(A + E)⊗e pseudo-Jahn–Teller model: bounds on ⟨N⟩

A level |s⟩ (σz = −1) and two degenerate levels |i⟩ (σz = +1) are mixed by two degenerate vibrations aᵢ. Their number of quanta, N = Σaᵢ†aᵢ, has no cut-off, and in units of one quantum
H = N + 2.5σz + 0.4Σᵢ(|s⟩⟨i| + |i⟩⟨s|)(aᵢ + aᵢ†).
Enclose ⟨N⟩ in the lowest of the states that H connects to |s⟩ with no quanta.

Bounds are rounded outwards (lower ones down, upper ones up), and pivots are rounded down. Widths come from the printed numbers.

Rotations and reflections leave one state for each N: (Σaᵢ†²)ʲ on the starting state for N = 2j, and Σaᵢ†|i⟩⟨s| on that for N = 2j+1. Raising an |s⟩ state gives Σaᵢaᵢ† = N + 2 as the squared norm, and lowering it gives N. In this chain d(n) = ⟨n|H|n⟩ and β(n) = ⟨n−1|H|n⟩², counting sites from 0.
d(2j) = 2j − 2.5, β(2j) = 0.16(2j).
d(2j+1) = (2j+1) + 2.5 = 2j + 3.5, β(2j+1) = 0.16(2j+2).
Thus d = −2.5, 3.5, −0.5, 5.5, 1.5, 7.5, 3.5, 9.5, … and β = 0, 0.32, 0.32, 0.64, 0.64, 0.96, 0.96, 1.28, ….

The lowest state is a trial state for H + εN, whose lowest level therefore obeys E(ε) ≤ E(0) + ε⟨N⟩. So E(0) is needed from above, and E(±ε) from below. The state ψ = (200, −19, 6, −1) has Σψ² = 40398 and Σdψ² = −100000 + 1263.5 − 18 + 5.5 = −98749, and the links subtract 2(3800√0.32 + 114√0.32 + 6√0.64) ≥ 4437.7, so ⟨H⟩ ≤ (−98749 − 4437.7)/40398 ≤ −2.5542. Its own value of N, (361 + 72 + 3)/40398 ≈ 0.0108, is no bound.

For ε = 0.05, d(2j) = 2.1j − 2.5 and d(2j+1) = 2.1j + 3.55. For any weight q > 0, a link can lower the energy by at most qψ(n)² + (β/q)ψ(n−1)², by a completed square. So H ≥ diag R, with R(n) = d(n) − q(n) − β(n+1)/q(n+1) and q(0) = 0. The weights q(2j) = 0.8(2j) and q(2j+1) = 0.8(2j+2) give
R(2j) = 2.1j − 2.5 − 0.8(2j) − 0.2 = 0.5j − 2.7,
R(2j+1) = 2.1j + 3.55 − 0.8(2j+2) − 0.2 = 0.5j + 1.75.
Beyond site 3, R(n) ≥ R(4) = −1.7 ≥ x = −2.5539, so there the pivots of H − x, eliminated inwards by p(n) = d(n) − x − β(n+1)/p(n+1), are at least q(n). From q(4) = 3.2, rounding down:
p(3): 8.2039 − 0.64/3.2 → 8.0039
p(2): 2.1539 − 0.64/8.0039 → 2.0739
p(1): 6.1039 − 0.32/2.0739 → 5.9496
p(0): 0.0539 − 0.32/5.9496 → 0.0001
All are positive, so E(0.05) ≥ −2.5539.

For ε = −0.05, d(2j) = 1.9j − 2.5 and d(2j+1) = 1.9j + 3.45. The same q gives R(2j) = 0.3j − 2.7 and R(2j+1) = 0.3j + 1.65. Beyond site 3, R(n) ≥ R(4) = −2.1 ≥ x = −2.555, and from q(4) = 3.2:
p(3): 7.905 − 0.64/3.2 → 7.705
p(2): 1.955 − 0.64/7.705 → 1.8719
p(1): 6.005 − 0.32/1.8719 → 5.834
p(0): 0.055 − 0.32/5.834 → 0.0001
So E(−0.05) ≥ −2.555.

Hence ⟨N⟩ ≥ (−2.5539 + 2.5542)/0.05 = 0.006 and ⟨N⟩ ≤ (−2.5542 + 2.555)/0.05 = 0.016. With more digits in the energies, and ⟨N⟩ ≈ 0.0107 as the scale:
last site kept | ε | lower | upper | width/⟨N⟩
1 | ±0.1 | −0.009 | 0.028 | 3.5
1 | ±0.01 | −0.17 | 0.19 | 34
1 | ±0.001 | −1.79 | 1.80 | 336
3 | ±0.1 | 0.01029 | 0.01106 | 0.072
3 | ±0.01 | 0.01046 | 0.01084 | 0.036
3 | ±0.001 | 0.0091 | 0.0122 | 0.29
5 | ±0.1 | 0.01031 | 0.01105 | 0.069
5 | ±0.01 | 0.010614 | 0.010688 | 0.0069
5 | ±0.001 | 0.0106463 | 0.0106550 | 8.1e-4

The curvature −E″(0) ≈ 0.0073 adds about 0.0073|ε| to the width at small ε, while errors in the energies are divided by |ε|. From the row with last site 5 and ε = ±0.001, 0.0106463 ≤ ⟨N⟩ ≤ 0.0106550.